Charge transfer with three strictly correlated electrons on 7 sites of a simple cubic lattice

A finite lattice model has three electrons, at most two per site. The sites are A (0,0,0), B (0,1,0), C (1,1,0), D (4,0,0), E (4,0,1), F (5,0,1), G (4,1,1). The Coulomb pair energy 120/r is rounded to w = 120, 85, 38, 36, 30, 29, 28, 24, 23 at squared distances r² = 1, 2, 10, 11, 16, 17, 18, 26, 27. A pair on one site has w = 180. For 0 ≤ x ≤ 0.8 the mean occupations are ρ = A 0.8 − x, B 0.9 − x, C 0.8 − x, D 0.1 + x, E 0.3, F x, G 0.1 + x. A plan is a mixture of configurations (lists of occupied sites) with these means, and V(x) is the least mean repulsion of any plan.

The pair energies are
    A   B   C   D   E   F   G
A 180 120  85  30  29  24  28
B     180 120  29  28  23  29
C         180  38  36  28  38
D             180 120  85  85
E                 180 120 120
F                     180  85
G                         180

Lower bounds. For a potential u on the sites, let c be the least of repulsion minus summed u over the 77 configurations. Averaging over a plan gives V(x) ≥ c + Σ u_i ρ_i(x), a line of slope u_D + u_F + u_G − u_A − u_B − u_C. Each u below is optimal at the stated x, and a configuration that attains c is in brackets.
1. At x = 0, u = (154, 188, 162, 16, 13, 0, 14) has c = 325 − 504 = −179 (ABC) and Σuρ = 428.9 − 474x, so V ≥ 249.9 − 474x.
2. At x = 0.8, u = (0, 0, 16, 148, 207, 137, 148) has c = 177 − 355 = −178 (AEG) and Σuρ = 104.5 + 417x, so V ≥ −73.5 + 417x.
3. Lines 1 and 2 cross at x ≈ 0.36, where u = (0, 0, 14, 14, 21, 8, 14) has c = 150 − 35 = 115 (ACE) and Σuρ = 20.3 + 22x, so V ≥ 135.3 + 22x.
4. Lines 1 and 3 cross at x ≈ 0.23, where u = (50, 84, 58, 16, 13, 0, 14) has c = 179 − 150 = 29 (ABD) and Σuρ = 168.9 − 162x, so V ≥ 197.9 − 162x.
5. Lines 2 and 3 cross at x ≈ 0.53, where u = (0, 0, 13, 118, 152, 112, 118) has c = 143 − 236 = −93 (ADG) and Σuρ = 79.6 + 335x, so V ≥ −13.4 + 335x.
6. Lines 3 and 4 cross at x ≈ 0.34, where u = (33, 67, 40, 6, 13, 0, 6) has c = 177 − 113 = 64 (ABE) and Σuρ = 123.8 − 128x, so V ≥ 187.8 − 128x.
7. Lines 3 and 5 cross at x ≈ 0.48, where u = (0, 0, 14, 40, 73, 34, 40) has c = 150 − 87 = 63 (ACE) and Σuρ = 41.1 + 100x, so V ≥ 104.1 + 100x.
8. Lines 2 and 5 cross at x ≈ 0.73, where u = (0, 0, 17, 122, 156, 112, 122) has c = 143 − 244 = −101 (ADG) and Σuρ = 84.8 + 339x, so V ≥ −16.2 + 339x.
9. Lines 4 and 6 cross at x ≈ 0.30, where u = (49, 83, 56, 15, 13, 0, 13) has c = 179 − 147 = 32 (ABD) and Σuρ = 165.4 − 160x, so V ≥ 197.4 − 160x.
10. Lines 2 and 8 cross at x ≈ 0.73, where u = (0, 0, 17, 146, 204, 136, 146) has c = 177 − 350 = −173 (AEG) and Σuρ = 104 + 411x, so V ≥ −69 + 411x.

Upper bounds. At both ends, and wherever the highest line changes, a plan attains it:
x = 0: 0.5 ABC + 0.2 BCE + 0.1 ABD + 0.1 ABG + 0.1 ACE costs 0.5·325 + 0.2·184 + 0.1·179 + 0.1·177 + 0.1·150 = 249.9.
Lines 1 and 4, x = 52/312 = 1/6: 4/15 ABG + 4/15 ACE + 1/6 BCD + 1/6 BCF + 0.1 ABD + 1/30 BCE costs (4/15)·177 + (4/15)·150 + (1/6)·187 + (1/6)·171 + 0.1·179 + (1/30)·184 = 170.9.
Lines 4 and 9, x = 0.5/2 = 0.25: 0.3 ACE + 0.25 BDG + 0.2 BCF + 0.1 ABD + 0.1 ABG + 0.05 ACF costs 0.3·150 + 0.25·143 + 0.2·171 + 0.1·179 + 0.1·177 + 0.05·137 = 157.4.
Lines 9 and 6, x = 9.6/32 = 0.3: 0.4 BDG + 0.2 ACE + 0.2 ACF + 0.1 ABE + 0.1 BCF costs 0.4·143 + 0.2·150 + 0.2·137 + 0.1·177 + 0.1·171 = 149.4.
Lines 6 and 3, x = 52.5/150 = 0.35: 0.35 BDG + 0.3 ACE + 0.15 ACF + 0.1 BDF + 0.1 BFG costs 0.35·143 + 0.3·150 + 0.15·137 + 0.1·137 + 0.1·137 = 143.
Lines 3 and 7, x = 31.2/78 = 0.4: 0.3 ACE + 0.2 BDF + 0.2 BDG + 0.1 ADG + 0.1 BFG + 0.1 CFG costs 0.3·150 + 0.2·137 + 0.2·143 + 0.1·143 + 0.1·137 + 0.1·151 = 144.1.
Lines 7 and 5, x = 117.5/235 = 0.5: 0.3 ADG + 0.3 CEF + 0.2 BDG + 0.1 BDF + 0.1 BFG costs 0.3·143 + 0.3·184 + 0.2·143 + 0.1·137 + 0.1·137 = 154.1.
Lines 5 and 8, x = 2.8/4 = 0.7: 0.6 DFG + 0.1 ADG + 0.1 BDE + 0.1 BEG + 0.1 CEF costs 0.6·255 + 0.1·143 + 0.1·177 + 0.1·177 + 0.1·184 = 221.1.
Lines 8 and 10, x = 52.8/72 = 11/15: 0.7 DFG + 2/15 BDE + 1/15 AEG + 1/30 BEG + 1/30 CEF + 1/30 CEG costs 0.7·255 + (2/15)·177 + (1/15)·177 + (1/30)·177 + (1/30)·184 + (1/30)·194 = 232.4.
Lines 10 and 2, x = 4.5/6 = 0.75: 0.75 DFG + 0.1 BDE + 0.05 AEG + 0.05 BEG + 0.05 CEE costs 0.75·255 + 0.1·177 + 0.05·177 + 0.05·177 + 0.05·252 = 239.25.
x = 0.8: 0.8 DFG + 0.1 BEE + 0.1 DEG costs 0.8·255 + 0.1·236 + 0.1·325 = 260.1.
Mixing neighbouring plans attains it in between, so V is exact throughout. Its greatest sag below its end-to-end chord is 111.36, and relative to that the largest gap was 59% with 2 lines, 18% with 3, 15% with 4, 5.3% with 5 or 6, 0.12% with 7, 0.085% with 8 and 0.083% with 9.

At a kink two potentials are optimal, so their difference stops a combination of counts n from fluctuating:
x | slope | in every optimal plan
1/6 | −474 → −162 | n(ABC) = 2
0.25 | −162 → −160 | n(EF) − n(C) = 0
0.3 | −160 → −128 | 16n(EF) + 9n(G) + 7n(D) = 16, and also n(DEF) = 1
0.35 | −128 → 22 | 75n(B) + 41n(A) + 34n(C) = 75, and also n(AB) = 1
0.4 | 22 → 100 | 2n(E) + n(DFG) = 2
0.5 | 100 → 335 | n(E) − 78n(AB) − 79n(C) = −78, and also n(ABC) = 1
0.7 | 335 → 339 | n(ABF) = 1
11/15 | 339 → 411 | 2n(E) + n(DFG) = 3
0.75 | 411 → 417 | 3n(E) + 2n(DG) + n(F) − n(C) = 5, and also n(DEG) = 2
For any bias b between −474 and −162, V(x) − bx is least at x = 1/6.